Classical Heisenberg spins on the star lattice, with J₁, J₂, J₄, J₅ and J₆

The infinite star lattice has sites (0,−5), (−5,0), (5,0), (3,1), (1,3), (0,5), repeated with periods (4,4) and (−4,8), with metric R² = x² + xy + y². Each site has a classical unit vector S in three dimensions, and H = Σ J Sᵢ·Sⱼ, counting each pair once, with couplings labelled by symmetry class.

class | R² | example | pairs per site
1 | 3 | (5,0) to (3,1) | 1
2 | 4 | (3,1) to (1,3) | 1/2
4 | 25 | (5,0) to (0,5) | 1
5 | 27 | (7,0) to (1,3) | 1
6 | 28 | (5,0) to (−1,4) | 1

Bound the ground-state energy per site, E₀, for (J₁, J₂, J₄, J₅, J₆) = (6, 5, 1, 1, −1), (−20, 12, 3, 8, −3), (3, 1, 1, 1, 1) and (12, 9, 5, −10, 8).

Decimal bounds are rounded outwards (lower ones down, upper ones up). Gaps come from the printed bounds.

The Luttinger–Tisza method relaxes |S| = 1 on every site to ⟨|S|²⟩ = 1 on average. The energy is then a quadratic form in Fourier modes, so E₀ ≥ min λ(k), where λ is the lowest eigenvalue of Λ = ½ Σ J e^(ik·r), summed over the separations r from one sublattice to another. Here k·r = ux + vy, and the sublattices are those of (1,3), (3,1), (0,5), (0,−5), (5,0) and (−5,0). The nonzero upper entries are
Λ₁₂ = (1/2)J₂ e^(i(2u−2v)) + (1/2)J₆(e^(i(−2u+6v)) + e^(i(−6u+2v)))
Λ₁₃ = (1/2)J₁ e^(i(−u+2v)) + (1/2)J₅ e^(i(3u−6v))
Λ₁₄ = (1/2)J₄ e^(−5iu)
Λ₁₅ = (1/2)J₄ e^(5iv)
Λ₁₆ = (1/2)J₁ e^(i(−2u+v)) + (1/2)J₅ e^(i(6u−3v))
Λ₂₃ = (1/2)J₄ e^(5iu)
Λ₂₄ = (1/2)J₁ e^(i(u−2v)) + (1/2)J₅ e^(i(−3u+6v))
Λ₂₅ = (1/2)J₁ e^(i(2u−v)) + (1/2)J₅ e^(i(−6u+3v))
Λ₂₆ = (1/2)J₄ e^(−5iv)
Λ₃₄ = (1/2)J₂ e^(2iv) + (1/2)J₆(e^(i(4u−6v)) + e^(i(−4u−2v)))
Λ₃₅ = (1/2)J₄ e^(i(5u−5v))
Λ₃₆ = (1/2)J₁ e^(i(−u−v)) + (1/2)J₅ e^(i(3u+3v))
Λ₄₅ = (1/2)J₁ e^(i(u+v)) + (1/2)J₅ e^(i(−3u−3v))
Λ₄₆ = (1/2)J₄ e^(i(−5u+5v))
Λ₅₆ = (1/2)J₂ e^(2iu) + (1/2)J₆(e^(i(−2u−4v)) + e^(i(−6u+4v)))

Symmetric points of the zone, with some exact eigenvalues, are:
k₁ = (0°, 0°): (J₄ − J₁ − J₂ − J₅ − 2J₆)/2 (×2), (2J₁ − J₂ − 2J₄ + 2J₅ − 2J₆)/2, (J₂ + 2J₆ − J₁ − J₄ − J₅)/2 (×2), (2J₁ + J₂ + 2J₄ + 2J₅ + 2J₆)/2
k₂ = (30°, 0°): (J₆ − J₁ − J₂ − 2J₄ − J₅)/2, (J₂ + 2J₄ − J₁ − J₅ − J₆)/2, and four more
k₃ = (30°, 15°): (−J₁ − J₂ − J₄ − J₅)/2, (J₂ + J₄ − J₁ − J₅)/2, and four more

For (6, 5, 1, 1, −1), in terms of each class's mean C = ⟨Sᵢ·Sⱼ⟩, the energy per site is E = 6C₁ + (5/2)C₂ + C₄ + C₅ − C₆ ≥ −23/2. A squared sum of the spins a, b, c, … of a cluster is never negative, and averaging it over the cluster's symmetry images constrains these means. Brackets give the classes of its pairs. Elaborate squares can do better than simple ones, but are listed only where they match the best bound from λ.
On the equilateral triangle a (4,−1), b (5,0), c (3,1) [all pairs in class 1], ⟨|a + b + c|²⟩ = 3 + 6C₁, so L₁ = 1 + 2C₁ ≥ 0.
On the equilateral triangle a (4,−3), b (7,0), c (1,3) [all pairs in class 5], ⟨|a + b + c|²⟩ = 3 + 6C₅, so L₂ = 1 + 2C₅ ≥ 0.
On the rectangle a (4,−1), b (5,0), c (−1,4), d (0,5) [ab, cd in class 1; ac, bd in 4; ad, bc in 6], ⟨|b + d − a − c|²⟩ = 4 − 4C₁ + 4C₄ − 4C₆, so L₃ = 1 − C₁ + C₄ − C₆ ≥ 0. So E + 15/2 = (7/2)L₁ + (1/2)L₂ + L₃ + (5/2)(1 + C₂) ≥ 0.
In floating point, λ = −9/2, −15/2, −13/2 at the symmetric points. The least found is −15/2, at k₂.
Coplanar spins at azimuth k·r + φ on the site at r (one φ for each sublattice), with k = (60°, 0°), φ = (0°, 60°, −60°, 120°, 180°, −120°), all at polar angle 90° (as whenever none is given), have C = (−1/2, −1, −1, −1/2, 1/2) and E = −15/2. So E₀ = −15/2. Relative to the size of the upper bound, the gaps were 53% (bonds) and 0 (squares). The lower bound used only ⟨|S|²⟩ = 1, so it holds for every mode. The uniform mode has eigenvalue 19/2, so at magnetization M, E ≥ −15/2 + 17M², and a field h ≥ 34, which adds −hM, saturates the spins.

For (−20, 12, 3, 8, −3), E = −20C₁ + 6C₂ + 3C₄ + 8C₅ − 3C₆ ≥ −40.
On a (4,−1), b (7,0), c (3,1), d (1,3) [ac in 1; cd in 2; ab, ad, bc in a further class 3, with R² = 13; bd in 5], L₄ = ⟨|b + 2c + d − a|²⟩ = 7 − 4C₁ + 4C₂ + 2C₅ ≥ 0. So E + 27 = (5/2)L₂ + 3L₃ + (3/2)L₄ + 11(1 − C₁) ≥ 0.
Here λ = −18, −24.8403, −24.7409 at the symmetric points. The least found is −25.0228, at k = (26.5°, 0°). A grid of N steps along each reciprocal period misses at most B(2π/N)²/8, where B sums bounds on Λ's second derivatives in those phases. With B = 397/24, the grids N = 8, 64, 8192 (refined only where needed, in interval arithmetic) have the least λ = −25.0145, −25.0218, −25.0228, and so prove E₀ ≥ −26.3, −25.042, −25.0229, in 0.5 s. The eigenvector there would need |S|² = (0.93, 0.93, 1.14, 1.14, 0.93, 0.93) on the sublattices.
Coplanar spins with k = (0°, −25.8°), φ = (0°, −140.9°, 39.1°, 180°, −160.4°, 19.6°) have C = (0.988136, −0.325189, −0.111344, −0.404241, −0.104762) and E ≤ −24.9675. So −25.0229 ≤ E₀ ≤ −24.9675. The gaps were 60% (bonds), 8.1% (squares) and 0.22% (Luttinger–Tisza).

For (3, 1, 1, 1, 1), E = 3C₁ + (1/2)C₂ + C₄ + C₅ + C₆ ≥ −13/2.
On the sites of L₃, ⟨|a + b + c + d|²⟩ = 4 + 4C₁ + 4C₄ + 4C₆, so L₅ = 1 + C₁ + C₄ + C₆ ≥ 0. So E + 3 = L₁ + (1/2)L₂ + L₅ + (1/2)(1 + C₂) ≥ 0.
Here λ = −3, −3, −3 at the symmetric points. The least found is −3, at every k sampled.
Coplanar spins with k = (0°, 0°), φ = (0°, 180°, −120°, 60°, −60°, 120°) have C = (−1/2, −1, 1/2, −1/2, −1) and E = −3. So E₀ = −3. The gaps were 117% (bonds) and 0 (squares).

For (12, 9, 5, −10, 8), E = 12C₁ + (9/2)C₂ + 5C₄ − 10C₅ + 8C₆ ≥ −79/2.
On a (4,−3), b (5,0), c (7,0), d (1,3), e (−1,4), f (0,5) [de, df, ef in 1; bc in 2; ab, bd in 3; bf in 4; ac, ad, cd in 5; be in 6; ae, cf in a further class 7, with R² = 39; af, ce in a further class 8, with R² = 48], ⟨|b + c + d + e + f − a|²⟩ = 6 + 6C₁ + 2C₂ + 2C₄ − 2C₅ + 2C₆, so L₆ = 3 + 3C₁ + C₂ + C₄ − C₅ + C₆ ≥ 0.
On the sites of L₄, L₇ = ⟨|a − b + c + 2d|²⟩ = 7 + 2C₁ + 4C₂ − 4C₅ ≥ 0. So E + 133/6 = (11/6)L₅ + (19/6)L₆ + (1/3)L₇ + (11/2)(1 − C₅) + 3(1 + C₆) ≥ 0.
Here λ = −31/2, −16.1208, −15.8435 at the symmetric points. The least found is −18.3210, at k = (19.8°, 0°). With B = 1627/72, the grids N = 8, 64, 8192 have the least λ = −18.0982, −18.3208, −18.3210, and so prove E₀ ≥ −19.9, −18.349, −18.3211, in 0.2 s. The eigenvector there would need |S|² = (1.25, 1.25, 0.50, 0.50, 1.25, 1.25) on the sublattices.
Coplanar spins with k = (0°, 67.3°), φ = (0°, 25°, 25°, 0°, −167.5°, −167.5°) have C = (−0.430484, 0.109699, −0.321085, 0.973265, −0.196540) and E ≤ −17.5825. Noncoplanar spins with k = (68°, 0°), φ = (0°, −26.9°, 166.6°, 166.6°, 0°, −26.9°) and polar angles (96.1°, 83.9°, 114°, 66°, 83.9°, 96.1°) have C = (−0.372455, −0.000166, −0.304638, 0.935396, −0.282110) and E ≤ −17.6042. So −18.3211 ≤ E₀ ≤ −17.6042. The gaps were 124% (bonds), 26% (squares) and 4.1% (Luttinger–Tisza).